Where are the electrons of Zr²⁴⁺?

Zr²⁴⁺ (sulfur-like zirconium) has 16 electrons and a fixed nucleus, with H = Σᵢ(−½∇ᵢ² − 40/rᵢ) + W (continuum, nonrelativistic, atomic units), where W sums 1/rᵢⱼ over 120 pairs. Let n count the electrons within R of the nucleus. Bound ⟨n⟩ in an exact ground state, of energy E, for R = 0.053, 0.25 and 0.54 bohr.

Bounds are rounded outwards (lower ones down, upper ones up). The gap and percentages come from the printed numbers.

The Hartree–Fock determinant [Ne] 3s² 3p⁴ ³P gives E ≤ −3166.3. So for any number t, a lower bound L on H + tn gives, in the ground state, t⟨n⟩ ≥ L − E ≥ L + 3166.3. Smearing the 16 electrons to Gaussians of width s lowers their repulsion, and their difference from a screening charge (charges q shaped like exp(−r²/a²)) has a positive Coulomb energy. Dropping that square gives Onsager's inequality W ≥ Σᵢu(rᵢ) − D, with u(r) = maxₛ[Σq erf(r/√(a² + s²))/r − 1/(√(2π)s)] and D = ΣΣqq′/√(π(a² + a′²)). That leaves independent electrons, whose lowest levels we add up. At t = 0, (q, a) = (1.9, 0.039), (6.8, 0.12), (7.2, 0.35) gives D ≤ 558.43 (the unrounded sum of self-energies near 36.9, 154, 59.1 and cross terms near 116, 43.8, 149). At a few radii, with one term for each Gaussian and the smeared electron's self-energy last, adding the terms as rounded:

r | best s | u(r) | screened charge 40 − ru
0.02 | 0.027 | 43 + 62 + 23 − 15 = 113 | 37.7
0.05 | 0.035 | 31.3 + 58.3 + 22.9 − 11.4 = 101.1 | 34.9
0.1 | 0.052 | 18.4 + 49.0 + 22.4 − 7.7 = 82.1 | 31.8
0.2 | 0.090 | 9.5 + 32.0 + 20.4 − 4.4 = 57.5 | 28.5
0.5 | 0.22 | 3.79 + 13.54 + 13.14 − 1.81 = 28.66 | 25.7
1 | 0.48 | 1.89 + 6.77 + 7.08 − 0.83 = 14.91 | 25.1

Lower bounds on the filled levels of −½∇² − 40/r + u are 1s² −694.17, 2s² −130.90, 2p⁶ −124.69, 3s² −47.82, 3p⁴ −45.53, so E ≥ −2676.04 − 558.43 ≥ −3234.5. That gap, 68.2 or 2.2% of the upper bound's size, gets divided by t, so t can't be small, while a large t distorts the atom.

The term tn is a barrier of radius R for t > 0, which bounds the count from below, and a well for t < 0, which bounds it from above. The screening is refitted each time. The table has the best t tried from a round series, and, if that gives information, a smaller and a larger one.

R | t | L | count
0.053 | 150 | −2944.4 | ≥ 1.4
0.053 | 300 | −2681.0 | ≥ 1.6
0.053 | 700 | −2155.6 | ≥ 1.4
0.053 | −150 | −3554.0 | ≤ 2.6
0.053 | −300 | −3909.3 | ≤ 2.5
0.053 | −700 | −5145.1 | ≤ 2.9
0.25 | 30 | −2935.4 | ≥ 7.6
0.25 | 70 | −2559.9 | ≥ 8.6
0.25 | 150 | −2097.0 | ≥ 7.1
0.25 | −20 | −3441.3 | ≤ 13.8
0.25 | −50 | −3812.8 | ≤ 13.0
0.25 | −100 | −4509.5 | ≤ 13.5
0.54 | 15 | −3014.7 | ≥ 10.1
0.54 | 30 | −2819.2 | ≥ 11.5
0.54 | 70 | −2390.2 | ≥ 11.0
0.54 | −700 | −14388.9 | ≤ 16.1 (no information)

For the barrier of height 300 and radius 0.053, (q, a) = (1.7, 0.043), (7, 0.13), (7.2, 0.37) gives D ≤ 513.24 and, per electron, the lower bounds 1s² −483.67, 2p⁶ −117.04, 2s² −116.96, 3s² −44.85, 3p⁴ −43.62, so H + tn ≥ −2167.68 − 513.24 ≥ −2681.0. Hence ⟨n⟩ ≥ (−2681.0 + 3166.3)/300 ≥ 1.6.

For the well of depth 300 and radius 0.053, (q, a) = (2.4, 0.037), (6.6, 0.11), (6.9, 0.33) gives D ≤ 635.65 and, per electron, the lower bounds 1s² −927.53, 2p⁶ −141.00, 2s² −138.55, 3s² −49.36, 3p⁴ −49.17, so H + tn ≥ −3273.56 − 635.65 ≥ −3909.3. Hence ⟨n⟩ ≤ (−3909.3 + 3166.3)/(−300) ≤ 2.5.

Taking the best rows, and that the count lies between 0 and 16:

R | subshells with ⟨r⟩ < R | determinant's count | certified count | enclosed charge 40 − ⟨n⟩
0.053 | 1s | 2.0 | 1.6 to 2.5 | 37.5 to 38.4
0.25 | 1s 2s 2p | 10.1 | 8.6 to 13.0 | 27.0 to 31.4
0.54 | 1s 2s 2p 3s 3p | 15.0 | 11.5 to 16.0 | 24.0 to 28.5

The intervals span 45%, 44% and 30% of the determinant's counts. On average at most 4.5 electrons lie beyond 0.54 bohr.